Choosing moments to bound the energy of a seven-site cluster with 13 bonds in the attractive Hubbard model

The seven sites have one orbital each, and the 13 bonds are 1–2–3–4–5–6, 1–3, 1–4, 1–6, 2–6, 2–7, 3–5, 3–6 and 4–6. The Hamiltonian is H = −t Σ hᵢⱼ + Σ εᵢnᵢ + U Σ nᵢ↑nᵢ↓, where hᵢⱼ = Σσ (c†ᵢσ cⱼσ + h.c.) hops along a bond. Here t = −1 and U = −2, so energies are in units of |t|. The site energy εᵢ is 3 on site 7, and 0 elsewhere.

E₀ is the lowest energy of this finite lattice model with six electrons. Which of 11 families of constraints raise a lower bound on it most?

Bounds are rounded outwards (lower ones down, upper ones up). Unless stated otherwise, gaps and percentages come from the printed numbers.

The one-electron levels are −1.752, −1.634, −1, −0.481, 0.490, 3.153 and 4.225, so six free electrons close a shell below a gap of 0.519, at a total of −8.77. With the interaction, the best determinant found gives E₀ ≤ −12.2045, and a Lanczos vector of spin 0 over 1225 determinants gives E₀ ≤ −12.4968. Their difference, 0.2923, serves as the correlation energy.

A ground state makes the matrix ⟨A†B⟩ positive semidefinite for A, B in any list of operators, and has ⟨A†(Σnᵢ − 6)⟩ = 0, so the least ⟨H⟩ under these conditions is a lower bound. The first list has 1, cᵢσ, nᵢ, nᵢ↑nᵢ↓, cᵢ↑cᵢ↓, the spins Sᵢ and their adjoints. Averaging over spin rotations and the symmetry (3↔6) leaves 123 unknown moments, and the bound is −14.7727, which up to rounding is the free value plus U for three pairs. No state has the optimal moments found. They make site 3 empty, single and double with probabilities p₀ = 0.269, p₁ = 0.000 and p₂ = 0.731, for which Cauchy–Schwarz limits √(⟨h₁₃⟩² + ⟨h₂₃⟩² + ⟨h₃₄⟩² + ⟨h₃₅⟩² + ⟨h₃₆⟩²) to √(8p₁)(√p₀ + √p₂) = 0.00, yet they have √(0.385² + 0.938² + 0.290² + 0.915² + 1.076²) = 1.76.

At site 5 the equations of motion are
  [c₅↑, H] = c₃↑ + c₄↑ + c₆↑ − 2n₅↓c₅↑,
  [n₅↓c₅↑, H] = −2n₅↓c₅↑ + (n₅↓c₃↑ − S⁻₅c₃↓ + c†₃↓c₅↑c₅↓) + (n₅↓c₄↑ − S⁻₅c₄↓ + c†₄↓c₅↑c₅↓) + (n₅↓c₆↑ − S⁻₅c₆↓ + c†₆↓c₅↑c₅↓).
They suggest some of these 11 candidates, each taken together with adjoints, spin-rotated images and i ↔ j:
- Hubbard operators: nᵢ↓cᵢ↑ on the 7 sites
- singlet pairs: cᵢ↑cⱼ↓ − cᵢ↓cⱼ↑ on the 13 bonds
- triplet pairs: cᵢ↑cⱼ↑ on the 13 bonds
- spin-dressed electrons: Sᶻᵢcⱼ↑ + S⁻ᵢcⱼ↓ on the 13 bonds
- charge-dressed electrons: nᵢcⱼ↑ on the 13 bonds
- pair-dressed holes: c†ⱼ↓cᵢ↑cᵢ↓ on the 13 bonds
- spin-dressed Hubbard operators: Sᶻᵢ(nⱼ↓ − ½)cⱼ↑ + S⁻ᵢ(nⱼ↑ − ½)cⱼ↓ on the 13 bonds
- distant charge dressings: nᵢcₖ↑ on the 6 pairs i, k two bonds apart
- distant pair dressings: c†ₖ↓cᵢ↑cᵢ↓ on the 6 pairs i, k two bonds apart
- three-site density matrices: ρ ⪰ 0 on the 21 connected triples
- stationarity conditions: ⟨[H, A†B]⟩ = 0, true of any eigenstate, for A and B of the form cᵢ↑ or nᵢ↓cᵢ↑

Each round tries every candidate left. The table gives the share of the remaining gap that it closes, and the best is kept. A row ends when its family is kept. We stop after six rounds. Figures for sets whose bounds aren't printed use unrounded values.

candidate | round 1 | round 2 | round 3 | round 4 | round 5 | round 6
Hubbard operators | 87%
singlet pairs | 10% | 0% | 0% | 0% | 0% | 0%
triplet pairs | 0% | 0% | 0% | 0% | 0% | 0%
spin-dressed electrons | 51% | 51% | 63% | 70%
charge-dressed electrons | 15% | 62%
pair-dressed holes | 0% | 36% | 75%
spin-dressed Hubbard operators | 16% | 25% | 23% | 9% | 19% | 19%
distant charge dressings | 0% | 14% | 39% | 39% | 24% | 29%
distant pair dressings | 0% | 15% | 23% | 25% | 27%
three-site density matrices | 68% | 59% | 43% | 17% | 19% | 24%
stationarity conditions | 0% | 1% | 1% | 1% | 8% | 6%

round | added | moments | largest block | seconds for the kept set | E₀ ≥ | gap/correlation energy
1 | Hubbard operators | 170 | 12 | 0.03 | −12.8026 | 105%
2 | charge-dressed electrons | 426 | 29 | 0.2 | −12.6131 | 40%
3 | pair-dressed holes | 826 | 46 | 1 | −12.5264 | 10%
4 | spin-dressed electrons | 1348 | 63 | 2.0 | −12.5058 | 3.1%
5 | distant pair dressings | 1677 | 73 | 4.6 | −12.5034 | 2.3%
6 | distant charge dressings | 1903 | 80 | 5.5 | −12.5015 | 1.6%

The pair-dressed holes work together with the Hubbard operators: they raise the bound by under 0.001 in round 1, but by 0.109 in round 2. Once the Hubbard operators are in, the gain from three-site density matrices falls from 1.554 to 0.181. Leaving one family out of the final set multiplies its gap by 8.0 (Hubbard operators), 6.6 (charge-dressed electrons), 4.7 (pair-dressed holes), 2.7 (spin-dressed electrons), 1.47 (distant pair dressings) and 1.40 (distant charge dressings).

Here are some uncertified moments of the optima found, beside the symmetry-averaged trial state's. Spin correlations are left out where the energy needn't fix them yet.

moment | round 1 | round 2 | round 6 | trial state
⟨n₁⟩ | 0.935 | 0.906 | 0.908 | 0.910
⟨n₂⟩ | 0.791 | 0.744 | 0.699 | 0.697
⟨n₃⟩ | 1.372 | 1.468 | 1.540 | 1.544
⟨n₄⟩ | 0.845 | 0.785 | 0.735 | 0.733
⟨n₅⟩ | 0.658 | 0.607 | 0.557 | 0.552
⟨n₁↑n₁↓⟩ | 0.342 | 0.302 | 0.286 | 0.286
⟨n₂↑n₂↓⟩ | 0.264 | 0.225 | 0.190 | 0.187
⟨n₃↑n₃↓⟩ | 0.576 | 0.596 | 0.619 | 0.620
⟨n₄↑n₄↓⟩ | 0.311 | 0.256 | 0.216 | 0.214
⟨n₅↑n₅↓⟩ | 0.208 | 0.170 | 0.137 | 0.134
⟨h₁₂⟩ | −0.694 | −0.625 | −0.589 | −0.589
⟨h₁₃⟩ | −0.522 | −0.506 | −0.517 | −0.519
⟨h₁₄⟩ | −0.941 | −1.062 | −1.101 | −1.104
⟨h₂₃⟩ | −0.811 | −0.838 | −0.849 | −0.850
⟨h₂₇⟩ | −0.286 | −0.262 | −0.242 | −0.240
⟨S₁·S₂⟩ | – | – | −0.041 | −0.042
⟨S₁·S₃⟩ | – | – | −0.028 | −0.029
⟨S₁·S₄⟩ | – | – | −0.083 | −0.084
⟨S₂·S₃⟩ | – | – | −0.058 | −0.058

The mean occupations per one-electron orbital, each rounded on its own, are:

level | round 1 | round 2 | round 6 | trial state
−1.752 | 1.909 | 1.921 | 1.917 | 1.918
−1.634 | 1.856 | 1.872 | 1.870 | 1.871
−1.000 | 1.710 | 1.861 | 1.977 | 1.981
−0.481 | 0.458 | 0.274 | 0.168 | 0.162
0.490 | 0.059 | 0.056 | 0.048 | 0.047
3.153 | 0.003 | 0.004 | 0.005 | 0.005
4.225 | 0.005 | 0.012 | 0.016 | 0.015

With the multipliers checked in interval arithmetic, the families kept give −12.5015 ≤ E₀ ≤ −12.4968. For other values of U, here is the bracket with the first list and Hubbard operators, and the share of it that one more family closes.

U | −8 | 1 | 2 | 4 | 8 | 16
E₀ ≤ | −27.178 | −7.232 | −5.990 | −4.359 | −2.856 | −1.838
E₀ ≥ | −28.145 | −7.481 | −6.714 | −5.670 | −4.547 | −3.832
singlet pairs | 0% | 10% | 1% | <0.1% | 1% | 0%
triplet pairs | 0% | 0% | 0% | 0% | 0% | 0%
spin-dressed electrons | 19% | 86% | 69% | 68% | 75% | 76%
charge-dressed electrons | 74% | 39% | 21% | 18% | 21% | 40%
pair-dressed holes | 29% | 28% | 12% | 6% | 5% | 2%
spin-dressed Hubbard operators | 15% | 30% | 20% | 23% | 32% | 45%
distant charge dressings | 4% | 9% | 4% | 1% | 1% | 4%
distant pair dressings | 7% | 10% | 3% | 1% | 1% | 1%
three-site density matrices | 73% | 64% | 49% | 48% | 60% | 72%
stationarity conditions | 1% | 1% | 1% | 2% | 8% | 3%